Classical Heisenberg spins on the stacked triangular lattice, with J₁, J₂, J₃, J₃′ and J₅

The infinite stacked triangular lattice consists of the integer points (x, y, z), with metric R² = x² + xy + y² + 2z². Each site has a classical unit vector S in three dimensions, and H = Σ J Sᵢ·Sⱼ, counting each pair once, with couplings labelled by symmetry class.

class | R² | example | pairs per site
1 | 1 | (0,0,0) to (1,0,0) | 3
2 | 2 | (0,0,0) to (0,0,1) | 1
3 | 3 | (0,0,0) to (1,0,1), Δz = ±1 | 6
3′ | 3 | (0,0,0) to (1,1,0), Δz = 0 | 3
5 | 5 | (0,0,0) to (1,1,1) | 6

Bound the ground-state energy per site, E₀, for (J₁, J₂, J₃, J₃′, J₅) = (12, 9, −2, 7, −10), (5, 1, −2, 2, 1), (−5, 2, −2, 2, −1) and (−12, 4, 7, 7, 4).

Decimal bounds are rounded outwards (lower ones down, upper ones up). The field that saturates the spins is rounded up, and gaps come from the printed bounds.

The Luttinger–Tisza method relaxes |S| = 1 on every site to ⟨|S|²⟩ = 1 on average. The energy is then a quadratic form in Fourier modes, so E₀ ≥ min λ(k), where λ is Λ = ½ Σ J e^(ik·r), summed over the separations r. Here k·r = ux + vy + wz.
Λ = J₁(cos u + cos(u−v) + cos v) + J₂ cos w + 2J₃(cos u cos w + cos u cos v cos w + sin u sin v cos w + cos v cos w) + J₃′(cos(2u−v) + cos(u+v) + cos(u−2v)) + J₅(cos(2u−v+w) + cos(2u−v−w) + cos(u+v+w) + cos(u+v−w) + cos(u−2v+w) + cos(u−2v−w))

Symmetric points of the zone give:
k₁ = (0°, 0°, 0°): 3J₁ + J₂ + 6J₃ + 3J₃′ + 6J₅
k₂ = (180°, 0°, 0°): J₂ − J₁ − 2J₃ − J₃′ − 2J₅
k₃ = (0°, 0°, 180°): 3J₁ − J₂ − 6J₃ + 3J₃′ − 6J₅
k₄ = (−120°, 120°, 0°): (2J₂ + 6J₃′ + 12J₅ − 3J₁ − 6J₃)/2
k₅ = (180°, 0°, 180°): 2J₃ + 2J₅ − J₁ − J₂ − J₃′
k₆ = (−120°, 120°, 180°): (6J₃ + 6J₃′ − 3J₁ − 2J₂ − 12J₅)/2

For (12, 9, −2, 7, −10), in terms of each class's mean C = ⟨Sᵢ·Sⱼ⟩, the energy per site is E = 36C₁ + 9C₂ − 12C₃ + 21C₃′ − 60C₅ ≥ −138. A squared sum of the spins a, b, c, … of a cluster is never negative, and averaging it over the cluster's symmetry images constrains these means. Brackets give the classes of its pairs. Elaborate squares can do better than simple ones, but are listed only where they match the best bound from λ.
On the 6-site cluster a (0,0,0), b (1,0,0), c (0,1,0), d (0,0,1), e (1,0,1), f (0,1,1) [ab, ac, bc, de, df, ef in class 1; ad, be, cf in 2; ae, af, bd, bf, cd, ce in 3], ⟨|a + b + c + d + e + f|²⟩ = 6 + 12C₁ + 6C₂ + 12C₃, so L₁ = 1 + 2C₁ + C₂ + 2C₃ ≥ 0.
On the tetrahedron a (−1,0,0), b (0,0,0), c (0,1,0), d (1,−1,1) [ab, bc in 1; bd in 3; ac in 3′; ad, cd in 5], ⟨|a + b + c − d|²⟩ = 4 + 4C₁ − 2C₃ + 2C₃′ − 4C₅, so L₂ = 2 + 2C₁ − C₃ + C₃′ − 2C₅ ≥ 0.
On (0,1,0), (1,2,0), (2,0,1) [ab in 3′; ac, bc in 5], L₃ = ⟨|a + b − c|²⟩ = 3 + 2C₃′ − 4C₅ ≥ 0.
On the rectangle a (0,0,0), b (1,1,0), c (0,0,1), d (1,1,1) [ac, bd in 2; ab, cd in 3′; ad, bc in 5], ⟨|b + d − a − c|²⟩ = 4 + 4C₂ − 4C₃′ − 4C₅, so L₄ = 1 + C₂ − C₃′ − C₅ ≥ 0. So E + 115/2 = 2L₁ + 16L₂ + (11/2)L₃ + 6L₄ + (1 + C₂) ≥ 0.
In floating point, λ = −6, 14, 120, −42, −52, 48 at the symmetric points. A numerical search suggests the line k = (q, 0, 180°). Along it, with t = cos q, λ = 54t² + 86t − 20, which is least at t = −43/54, where it is −2929/54. The least found is −54.2407, at k = (142.8°, 0°, 180°). A grid of N steps along each reciprocal period misses at most B(2π/N)²/8, where B sums bounds on Λ's second derivatives in those phases. With B = 469, the grids N = 8, 64, 8192 (refined only where needed, in interval arithmetic) have the least λ = −53.8112, −54.2115, −54.2407, and so prove E₀ ≥ −90.0, −54.78, −54.2408, in 0.2 s.
Coplanar spins at azimuth k·r on the site at r, with k = (142.8°, 0°, 180°), all at polar angle 90° (as whenever none is given), have C = (−0.197687, −1, 0.197687, −0.441380, 0.441380) and E ≤ −54.2407. So −54.2408 ≤ E₀ ≤ −54.2407. Relative to the size of the upper bound, the gaps were 154% (bonds), 6.0% (squares) and 0.00018% (Luttinger–Tisza, all from the grid and rounding). The lower bound used only ⟨|S|²⟩ = 1, so it holds for every mode. The uniform mode has eigenvalue −6, so at magnetization M, E ≥ −54.2408 + 48.2408M², and a field h ≥ 96.49, which adds −hM, saturates the spins.

For (5, 1, −2, 2, 1), E = 15C₁ + C₂ − 12C₃ + 6C₃′ + 6C₅ ≥ −40.
On the tetrahedron a (0,0,0), b (1,1,0), c (2,−1,1), d (0,0,1) [ad in 2; ab, cd in 3′; ac, bc, bd in 5], ⟨|a + b + c + d|²⟩ = 4 + 2C₂ + 4C₃′ + 6C₅, so L₅ = 2 + C₂ + 2C₃′ + 3C₅ ≥ 0.
On the rhombus a (0,0,0), b (1,0,0), c (0,1,0), d (1,1,0) [ab, ac, bc, bd, cd in 1; ad in 3′], ⟨|a + 2b + 2c + d|²⟩ = 10 + 24C₁ + 2C₃′, so L₆ = 5 + 12C₁ + C₃′ ≥ 0.
On a (0,0,0), b (1,0,0), c (1,1,0), d (1,0,1), e (0,1,1) [ab, bc, de in 1; bd in 2; ad, ae, be, cd, ce in 3; ac in 3′], ⟨|a + b + c − d − 2e|²⟩ = 8 + 8C₁ − 2C₂ − 16C₃ + 2C₃′, so L₇ = 4 + 4C₁ − C₂ − 8C₃ + C₃′ ≥ 0. So E + 29/2 = 2L₅ + (3/4)L₆ + (3/2)L₇ + (1/2)(1 + C₂) + (1/4)(1 − C₃′) ≥ 0.
Here λ = 16, −4, 26, 23/2, −10, −29/2 at the symmetric points. The least found is −29/2, at k₆.
Coplanar spins with k = (120°, −120°, 180°) have C = (−1/2, −1, 1/2, 1, −1) and E = −29/2. So E₀ = −29/2. The gaps were 176% (bonds) and 0 (squares).

For (−5, 2, −2, 2, −1), E = −15C₁ + 2C₂ − 12C₃ + 6C₃′ − 6C₅ ≥ −41.
On (0,0,0), (1,1,0), (1,0,1) [ac, bc in 3; ab in 3′], ⟨|2c − a − b|²⟩ = 6 − 8C₃ + 2C₃′, so L₈ = 3 − 4C₃ + C₃′ ≥ 0.
On (0,0,0), (1,0,0), (1,1,0) [ab, bc in 1; ac in 3′], ⟨|2b − a − c|²⟩ = 6 − 8C₁ + 2C₃′, so L₉ = 3 − 4C₁ + C₃′ ≥ 0.
On the sites of L₃, ⟨|a + b − 2c|²⟩ = 6 + 2C₃′ − 8C₅, so L₁₀ = 3 + C₃′ − 4C₅ ≥ 0.
On (0,0,0), (1,0,0), (0,0,1) [ab in 1; ac in 2; bc in 3], ⟨|a − 2b + c|²⟩ = 6 − 4C₁ + 2C₂ − 4C₃, so L₁₁ = 3 − 2C₁ + C₂ − 2C₃ ≥ 0. So E + 25 = L₄ + (5/2)L₈ + (13/4)L₉ + (5/4)L₁₀ + L₁₁ ≥ 0.
Here λ = −25, 11, 7, 31/2, −5, 23/2 at the symmetric points. The least found is −25, at k₁.
Collinear spins with k = (0°, 0°, 0°) have C = (1, 1, 1, 1, 1) and E = −25. So E₀ = −25. The gaps were 64% (bonds) and 0 (squares).

For (−12, 4, 7, 7, 4), E = −36C₁ + 4C₂ + 42C₃ + 21C₃′ + 24C₅ ≥ −127.
On the sites of L₃, ⟨|a + b + 2c|²⟩ = 6 + 2C₃′ + 8C₅, so L₁₂ = 3 + C₃′ + 4C₅ ≥ 0.
On the sites of L₈, ⟨|a + b + 2c|²⟩ = 6 + 8C₃ + 2C₃′, so L₁₃ = 3 + 4C₃ + C₃′ ≥ 0. So E + 85 = 4L₅ + 9L₉ + 3L₁₂ + L₁₃ + 38(1 + C₃) ≥ 0.
Here λ = 55, −13, −85, 46, 23, 32 at the symmetric points. The least found is −85, at k₃.
Collinear spins with k = (0°, 0°, 180°) have C = (1, −1, −1, 1, −1) and E = −85. So E₀ = −85. The gaps were 49% (bonds) and 0 (squares).